Building Bazley's bound for ¹A₁′, ³A₂″ and ³E′ in two electrons on six charges 1/2 (centred trigonal bipyramid, R = 3 bohr)

Two electrons move in the continuum around fixed point charges: X(2) and X(3) are the poles of a trigonal bipyramid and X(4), X(5) and X(6) its equator, all at a distance R from X(1) at its centre, where R = 3. In atomic units Ĥ = h₁ + h₂ + 1/r₁₂, with h = −∇²/2 − (1/2)/r_X(1) − (1/2)/r_X(2) − (1/2)/r_X(3) − (1/2)/r_X(4) − (1/2)/r_X(5) − (1/2)/r_X(6). Energies omit the Coulomb energy among the centres, 5·(1/4)/3 + 6·(1/4)/4.243 + 3·(1/4)/5.196 + (1/4)/6 ≈ 0.956. The point group is D3h, with X(1) at (0, 0, 0), X(2) at (0, 0, 3.00) and X(4) at (3.00, 0, 0) and the others placed by symmetry. In each of the sectors ¹A₁′ (totally symmetric), ³A₂″ (transforming like z) and ³E′ (transforming like x), the levels are E₀ ≤ E₁ ≤ …, with each multiplet counted once. Which configurations carry the lower bound on E₀?

Bounds are rounded outwards (lower ones down, upper ones up). Gaps and percentages come from the printed numbers.

The states of h below −0.232 are counted by the eigenvalues above 1 of its Birman–Schwinger kernel. Expanding that in 1224 Sturmians, with a bound on the rest, shows that eigenvalue number 27 is at most 0.956, so there are only 26: 6×a₁′ + 3×a₂″ + 5×e′ + 3×e″ + a₂′. Gaussian orbitals |i⟩ approximate those, and a₁′ + e′ + e″ more allow for correlation. Bounds on their residuals prove h ≥ Σ eᵢ|i⟩⟨i| − 0.232(1 − P), where P projects on all 31. These are the main ones used below, with their radius about the centre of charge, their mean inverse distance from each kind of centre (which shows where they sit) and their e:

orbital | √⟨r²⟩ | ⟨1/r_X(1)⟩ | ⟨1/r_X(2)⟩ | ⟨1/r_X(4)⟩ | e
1a₁′ | 2.35 | 0.64 | 0.33 | 0.33 | −0.9228
1a₂″ | 3.40 | 0.35 | 0.43 | 0.25 | −0.6795
1e′ | 3.44 | 0.35 | 0.25 | 0.36 | −0.6578
2a₁′ | 4.11 | 0.33 | 0.40 | 0.24 | −0.5205
3a₁′ | 4.4 | 0.39 | 0.23 | 0.29 | −0.5049
2e′ | 4.6 | 0.26 | 0.21 | 0.26 | −0.4291
1e″ | 4.8 | 0.24 | 0.24 | 0.22 | −0.4138
2a₂″ | 6.6 | 0.21 | 0.21 | 0.17 | −0.3485
3e′ | 6.7 | 0.21 | 0.17 | 0.19 | −0.3406
4a₁′ | 7.4 | 0.22 | 0.17 | 0.19 | −0.3024
3a₂″ | 5.9 | 0.20 | 0.23 | 0.19 | −0.2968

Without repulsion a configuration has its bare energy, the sum of its e. A state with an electron outside P is only known to lie above −0.9228 − 0.232 = −1.1548, a ceiling on every bound from these orbitals. Bazley's projection restores part of the repulsion: by Cauchy–Schwarz, 1/r₁₂ is at least the operator that is (Q r₁₂ Q)⁻¹ on a set Q of configurations and 0 elsewhere, so that replacement lowers every level. A bound is set either by an eigenvalue of the matrix inside Q or by something left outside. Q starts from the lowest configuration. Each later step adds the lowest one outside if that holds the bound down, and otherwise the one that gains most at that step. The first few give a certificate: with their bare energies D on a diagonal and a rounded matrix M ≥ Q r₁₂ Q, completing squares in D + M⁻¹ − x leaves as many negative ones as there are eigenvalues below x. That is done with the exact M⁻¹ and shown rounded, without terms under 0.0005, and rounding M and x can leave it a little below the table's row for the same configurations. The conclusions use each table's last row, and not these short certificates.

¹A₁′ has 7·8/2 (a₁′⊗a₁′) + 3·4/2 (a₂″⊗a₂″) + 6·7/2 (e′⊗e′) + 4·5/2 (e″⊗e″) + 1·2/2 (a₂′⊗a₂′) = 66 configurations. From above, 64 correlated Gaussians give −1.4924, which leaves 0.3532 to recover from bare (1a₁′)².

added to Q | its bare energy | bound set by | E₀ ≥ | recovered
(1a₁′)² | −0.9228 − 0.9228 = −1.8456 | Q's matrix | −1.5170 | 93.0%
(1e′)² | −0.6578 − 0.6578 = −1.3156 | Q's matrix | −1.5124 | 94.3%
1a₁′ 3a₁′ | −0.9228 − 0.5049 = −1.4277 | Q's matrix | −1.5087 | 95.4%
(1a₂″)² | −0.6795 − 0.6795 = −1.3590 | Q's matrix | −1.5061 | 96.1%
1a₁′ 2a₁′ | −0.9228 − 0.5205 = −1.4433 | Q's matrix | −1.5050 | 96.4%
1e′ 3e′ | −0.6578 − 0.3406 = −0.9984 | Q's matrix | −1.5041 | 96.7%
1a₂″ 2a₂″ | −0.6795 − 0.3485 = −1.0280 | Q's matrix | −1.5036 | 96.8%
all 66 |  | Q's matrix | −1.4996 | 98.0%

For the first three, with x = −1.51:

rows of M | rows of M⁻¹, to four decimals | diagonal of D + M⁻¹ − x
3.05  −0.62  0.81 | 0.3506  0.0401  −0.0550 | 0.0150
−0.62  4.12  −0.95 | 0.0401  0.2598  0.0480 | 0.4542
0.81  −0.95  4.47 | −0.0550  0.0480  0.2439 | 0.3262

The quadratic form is about 0.454(v₂ + 0.088v₁ + 0.106v₃)² + 0.321(v₃ − 0.185v₁)² + 0.0006v₁². Outside Q nothing is below 1a₁′ 2a₁′ at −1.4433, so E₀ ≥ −1.51, against the table's −1.5087.

³A₂″ has 7·3 (a₁′⊗a₂″) + 6·4 (e′⊗e″) = 45 configurations. From above, 64 correlated Gaussians give −1.3583, which leaves 0.2440 to recover from bare 1a₁′ 1a₂″.

added to Q | its bare energy | bound set by | E₀ ≥ | recovered
1a₁′ 1a₂″ | −0.9228 − 0.6795 = −1.6023 | Q's matrix | −1.3721 | 94.3%
1a₂″ 2a₁′ | −0.6795 − 0.5205 = −1.2000 | Q's matrix | −1.3681 | 96.0%
1a₁′ 2a₂″ | −0.9228 − 0.3485 = −1.2713 | Q's matrix | −1.3667 | 96.6%
1e′ 1e″ | −0.6578 − 0.4138 = −1.0716 | Q's matrix | −1.3654 | 97.1%
1a₂″ 3a₁′ | −0.6795 − 0.5049 = −1.1844 | Q's matrix | −1.3643 | 97.5%
2a₁′ 2a₂″ | −0.5205 − 0.3485 = −0.8690 | Q's matrix | −1.3639 | 97.7%
1a₂″ 4a₁′ | −0.6795 − 0.3024 = −0.9819 | Q's matrix | −1.3636 | 97.8%
all 45 |  | Q's matrix | −1.3623 | 98.4%

For the first three, with x = −1.368:

rows of M | rows of M⁻¹, to four decimals | diagonal of D + M⁻¹ − x
4.35  −0.95  −0.69 | 0.2417  0.0371  0.0236 | 0.0074
−0.95  5.98  0.32 | 0.0371  0.1734  −0.0045 | 0.3414
−0.69  0.32  6.57 | 0.0236  −0.0045  0.1549 | 0.2516

The quadratic form is about 0.341(v₂ + 0.109v₁ − 0.013v₃)² + 0.252(v₃ + 0.096v₁)² + 0.0011v₁². Outside Q nothing is below 1a₁′ 3a₂″ at −1.2196, so E₀ ≥ −1.368, against the table's −1.3667.

³E′ has 7·6 (a₁′⊗e′) + 3·4 (a₂″⊗e″) + 6·5/2 (e′⊗e′) + 6·1 (e′⊗a₂′) + 4·3/2 (e″⊗e″) = 81 configurations. From above, 64 correlated Gaussians give −1.3350, which leaves 0.2456 to recover from bare 1a₁′ 1e′.

added to Q | its bare energy | bound set by | E₀ ≥ | recovered
1a₁′ 1e′ | −0.9228 − 0.6578 = −1.5806 | 1a₁′ 2e′ | −1.3519 | 93.1%
1a₁′ 2e′ | −0.9228 − 0.4291 = −1.3519 | Q's matrix | −1.3490 | 94.3%
1e′ 3a₁′ | −0.6578 − 0.5049 = −1.1627 | Q's matrix | −1.3451 | 95.9%
1e′ 2e′ | −0.6578 − 0.4291 = −1.0869 | Q's matrix | −1.3436 | 96.5%
1a₁′ 3e′ | −0.9228 − 0.3406 = −1.2634 | Q's matrix | −1.3423 | 97.0%
1a₂″ 1e″ | −0.6795 − 0.4138 = −1.0933 | Q's matrix | −1.3416 | 97.3%
3a₁′ 3e′ | −0.5049 − 0.3406 = −0.8455 | Q's matrix | −1.3412 | 97.5%
all 81 |  | Q's matrix | −1.3389 | 98.4%

For the first three, with x = −1.347:

rows of M | rows of M⁻¹, to four decimals | diagonal of D + M⁻¹ − x
4.33  0.00  −0.90 | 0.2388  0.0000  0.0378 | 0.0052
0.00  4.90  0.00 | 0.0000  0.2041  0.0000 | 0.1992
−0.90  0.00  5.69 | 0.0378  0.0000  0.1817 | 0.3660

The quadratic form is about 0.366(v₃ + 0.103v₁)² + 0.199v₂² + 0.0013v₁². Outside Q nothing is below 1a₁′ 3e′ at −1.2634, so E₀ ≥ −1.347, against the table's −1.3451.

Taking out of the full Q every configuration with an orbital of one symmetry lowers the bounds by:

orbitals | ¹A₁′ | ³A₂″ | ³E′
a₁′ | 0.3460 (to bare (1a₁′)²) | 0.2400 (to bare 1a₁′ 1a₂″) | 0.2417 (to bare 1a₁′ 1e′)
e′ | 0.0062 | 0.0019 | 0.2417 (to bare 1a₁′ 1e′)
a₂″ | 0.0030 | 0.2400 (to bare 1a₁′ 1a₂″) | 0.0011
e″ | 0.0004 | 0.0019 | 0.0011
a₂′ | under 0.0001 | unused | 0.0001

The full bounds took 49 s. In the vector that attains each (uncertified), the slack comes from the projected repulsion and from replacing h by e. Those two parts reach from the unrounded bound up to that vector's own true energy, and so need not add up to the gap to the Gaussians' upper bound. That gap is also given relative to the ionization energy (the ion's ground energy, from a separate trial function, less this level's upper bound: −0.923 + 1.492 = 0.569 for ¹A₁′, −0.923 + 1.358 = 0.435 for ³A₂″, −0.923 + 1.335 = 0.412 for ³E′).

sector | leading weights | true − projected repulsion | ⟨h₁ + h₂⟩ − bare | gap
¹A₁′ | (1a₁′)² 0.906, 1a₁′ 3a₁′ 0.044, 1a₁′ 2a₁′ 0.018 | 0.3156 − 0.3034 = 0.0122 | 0.0003 | 0.0072 (1.3%)
³A₂″ | 1a₁′ 1a₂″ 0.968, 1a₂″ 2a₁′ 0.014, 1a₁′ 2a₂″ 0.0098 | 0.2334 − 0.2275 = 0.0059 | 0.0003 | 0.0040 (0.92%)
³E′ | 1a₁′ 1e′ 0.968, 1e′ 3a₁′ 0.012, 1a₁′ 3e′ 0.012 | 0.2347 − 0.2290 = 0.0057 | 0.0003 | 0.0039 (0.95%)